Particular solutions in a convex pentagon

The vertices are A(0, 0), B(5, 0), C(5, 2), D(3, 2) and E(0, 1), anticlockwise. Enclose the lowest eigenvalues of the continuum −∇² with hard walls.

Bounds are rounded outwards (lower ones down, upper ones up), and the relative error ε is rounded up.

In polar coordinates about a corner, with θ = 0 on the next side and continuous across the polygon, write [ν] = J_ν(1.83r) sin νθ. If ν is a multiple of 180°/angle, this vanishes on both adjacent sides. The sum u of the terms below solves −∇²u = 1.83²u exactly, and is fitted to be small on the walls. Every fit starts from an accurate finite-element estimate of the level.

corner | angle | terms | r, θ at (3.2, 1) | value there
A | 90° | 0.13[2] + 0.8[4] + 0.94[6] | 3.353, 17.4° | 0.4726
B | 90° | −0.05[2] + 0.61[4] | 2.059, 60.9° | −0.1522
C | 90° | 0.5[2] + 0.8[4] | 2.059, 29.1° | 0.3529
D | 161.57° | 1.74[1.114] − 0.12[2.228] + 0.04[3.342] + 1.05[4.456] − 0.45[5.571] | 1.020, 82.9° | 0.9815
E | 108.43° | 0.15[1.660] + 0.29[3.320] − 1.61[4.980] | 3.200, 90.0° | −0.6586

side | u at its midpoint, corner by corner | proved bound on its size along the side
AB | 0.0241 − 0.0720 + 0.0461 = −0.0018 | 0.012
BC | −0.0266 − 0.2018 + 0.2287 = 0.0003 | 0.0058
CD | −0.0129 + 0.1589 − 0.1514 = −0.0054 | 0.0058
DE | 0.0110 − 0.0901 + 0.0780 = −0.0011 | 0.0026
EA | 0.06296 − 0.13152 + 0.06937 = 0.00081 | 0.0015

On the disc of radius 1 about (3.2, 1), the angular mean of u is 0.996 J₀(1.83r), whose square integrates to 0.996²π×1²(J₀² + J₁²), with J₀ = 0.323 and J₁ = 0.582 at the rim. So ‖u‖ ≥ 1.17. Then ε = (wall maximum)√area/‖u‖ ≤ 0.012√8.5/1.17 ≤ 0.030, and Moler–Payne puts a level between 1.83²/(1 ± ε), in [3.25, 3.46]. It is λ₁, since finite elements prove λ₂ ≥ 5.21. Longer sums, with the wavenumber refitted, give:

terms | relative error ε | lower | upper | time
16 | 0.012 | 3.290 | 3.371 | 0.2 s
24 | 0.00028 | 3.3299 | 3.3319 | 0.2 s
32 | 1.9×10⁻⁵ | 3.33083 | 3.33097 | 0.3 s
40 | 2.0×10⁻⁶ | 3.330894 | 3.330908 | 0.4 s
48 | 1.6×10⁻⁶ | 3.330895 | 3.330907 | 0.5 s

With one corner left out and all 32 terms placed at the others, ε is 0.035 without D (ν = 1.114), 0.00082 without E (ν = 1.660), 2.8×10⁻⁵ without C (ν = 2), 1.6×10⁻⁵ without B (ν = 2) and 1.2×10⁻⁵ without A (ν = 2).

Higher levels are enclosed in the same way, and numbered by finite-element bounds on their neighbours.

level | the one before ≤ | the next ≥ | ε, 48 terms | enclosure
2 | 3.34 | 7.42 | 8.4×10⁻⁷ | 5.2599548 to 5.2599637
3 | 5.26 | 10.1 | 1.9×10⁻⁵ | 7.50373 to 7.50403
4 | 7.51 | 10.9 | 0.00056 | 10.292 to 10.305